A particle in a convex quadrilateral

The vertices are A(0, 0), B(4, 0), C(3, 4) and D(0, 3). Bound the lowest eigenvalue λ of the continuum −∇² with hard walls.

Bounds are rounded outwards (lower ones down, upper ones up), and mean energies are rounded up. Gaps come from the printed bounds.

Each side has a linear function d that vanishes on it, and a point's distance from it is d/|∇d|.

side | function | length | value at (2, 2) | length/distance
AB | d₁ = y | 4 | 2 | 2
BC | d₂ = 16 − 4x − y | √17 | 6 | 17/6
CD | d₃ = x + 9 − 3y | √10 | 5 | 2
DA | d₄ = x | 3 | 2 | 3/2

The area is S = 12.5, the perimeter P = 14.285, and the last column adds up to Q = 8.3333. As 13d₁ + d₂ + 4d₃ = 52, the inradius is R ≤ 52/(13 + √17 + 4√10) ≤ 1.747. With j = 2.4048255… the first zero of J₀, the classical inequalities for convex regions give:

name | inequality | bound
Hersch | λ ≥ (π/2R)² | 0.8084
Makai | λ ≥ (πP/4S)² | 0.8056
Faber–Krahn | λ ≥ πj²/S | 1.453
Pólya–Szegő | λ ≤ j²Q/2S | 1.928
Pólya | λ ≤ (πP/2S)² | 3.223

Next, |∇ψ|² = (1/10)(∂xψ − 3∂yψ)² + (1/10)(3∂xψ + ∂yψ)². The longest chords in these directions are (13/10)×(1, −3) (between B and (27/10, 39/10)) and (16/13)×(3, 1) (between A and (48/13, 16/13)). On a chord t×v, the squared derivative along v costs at least π²/t², so λ ≥ π²(10/169 + 169/2560) ≥ 1.235.

Barta's bound is the infimum of −∇²φ/φ for a positive φ. With φ = d₁ d₂ d₃^0.8 d₄^0.7 that ratio is

1.6/d₃² + 0.21/d₄² + 2/(d₁d₂) + 4.8/(d₁d₃) + 1.6/(d₂d₃) + 5.6/(d₂d₄) − 1.12/(d₃d₄).

Exact Bernstein coefficients on 8 triangles show it to be at least 1.14. At (1.8, 1.7), where d = (1.7, 7.1, 5.7, 1.8), it is 1.144. This bound is below Faber–Krahn's.

Crouzeix–Raviart elements prove λ₂ ≥ 3.91, so Temple's bound is mean − variance/(3.91 − mean). The trial states are d₁d₂d₃d₄ times a polynomial. The mean energy and variance below belong to the polynomial that is best for Temple, and Rayleigh's upper bound has its own.

degree | terms | mean | variance | Temple | Rayleigh | gap/Rayleigh | time
0 | 1 | 1.682 | 0.693 | 1.370 | 1.682 | 19% | 9 ms
1 | 3 | 1.624 | 0.207 | 1.533 | 1.616 | 5.1% | 10 ms
2 | 6 | 1.600503 | 0.02703 | 1.5887 | 1.5985 | 0.61% | 10 ms
4 | 15 | 1.6380 | 0.0993 | 1.5942 | 1.5977 | 0.22% | 20 ms
6 | 28 | 1.6264 | 0.0708 | 1.5953 | 1.5976 | 0.14% | 40 ms
8 | 45 | 1.6122 | 0.0370 | 1.5960 | 1.5975 | 0.094% | 60 ms

Lehmann–Goerisch with 356 quintic finite-element functions gives 1.597478 ≤ λ ≤ 1.597479. At D, with 108.4°, ψ grows as r^1.66, but these polynomials as r².